Gap of a frustration-free condensate with 4 modes

N bosons with annihilators a, b, c, d have the Hamiltonian H/N, where H = B₁†B₁ + 3B₂†B₂ + 2B₃†B₃ + B₄†B₄ + 3B₅†B₅ + B₆†B₆ and
B₁ = a² − 4cd
B₂ = ab − ad
B₃ = ab − 2c²
B₄ = ad − 2b²
B₅ = b² − bd
B₆ = bc − c²
Bound the least nonzero level Δ as N → ∞.

All bounds are rounded outwards (lower ones down, upper ones up). The percentage width comes from the printed bounds.

H is a sum of positive terms hᵢⱼ, one for each pair of particles. On monomials in the creation operators it acts by differentiation, and is an integer matrix. Two particles: H = [[2,−4], [−8,16]] on a²,cd; H = [[5,−3,0,0,0,−8], [−3,4,−4,0,0,0], [0,−2,14,0,−3,0], [0,0,0,1,0,−2], [0,0,−6,0,3,0], [−4,0,0,−1,0,18]] on ab,ad,b²,bc,bd,c²; and H = 0 on any other pair. So a pair term has norm at most 20.285.

Upper bounds. A condensate φ on which every B vanishes has zero energy. Move one boson to an eigenvector of the weighted sum of ∇B∇Bᵀ/|φ|². That state is an eigenstate of H/N up to an error of order 1/√N, so each nonzero eigenvalue x is at least Δ. For example, by amplitudes a:b:c:d,
0:0:0:1 has [[4,0,0,0], [0,3,0,0], [0,0,16,0], [0,0,0,0]], x(x − 3)(x − 4)(x − 16) = 0, so Δ ≤ 3.
2:1:1:1 has [[19,0,−24,−14], [0,40,−17,−23], [−24,−17,49,16], [−14,−23,16,35]]/7, x(49x³ − 1001x² + 5585x − 8709) = 0, so Δ ≤ 2.671.

Lower bounds. H² sums products of pair terms that coincide (≥ 0), share one particle (T) or are disjoint (R ≥ 0). If T + tR ≥ κH for n particles and some fixed t, averaging over the n-subsets of N particles gives T + tR(n − 3)/(N − 3) ≥ κH(N − 2)/(n − 2). For large N the left side is at most H², so Δ ≥ κ/(n − 2).

Lower bounds on Δ as n grows. Knabe's version uses only the n-particle gap ε and the pair term's norm, and the other columns are κ/(n − 2):
n | largest matrix | gap ε of H ≥ | Knabe (ε − 20.285)/(n − 2) | t = 0 | t = 1 | t = 100 | seconds
3 | 19 | 0.35 | none | fails (≈ −18) | fails (≈ −18) | fails (≈ −18) | 0.02
4 | 34 | 1.225 | none | fails (≈ −8.9) | fails (≈ −7.2) | fails (≈ −1.9) | 0.03
5 | 55 | 2.644 | none | fails (≈ −5.5) | fails (≈ −3.7) | 2.24 | 0.03
7 | 119 | 6.891 | none | fails (≈ −2.6) | fails (≈ −0.99) | 2.55 | 0.05
10 | 285 | 15.96 | none | fails (≈ −1.2) | 0.257 | 2.613 | 0.3

So 2.613 ≤ Δ ≤ 2.671, a width of 2.2% of the upper bound. A worst state (uncertified) at n = 10, t = 100 has mean composition 53:15:14:18%, against 57.1:14.3:14.3:14.3% for the best condensate above.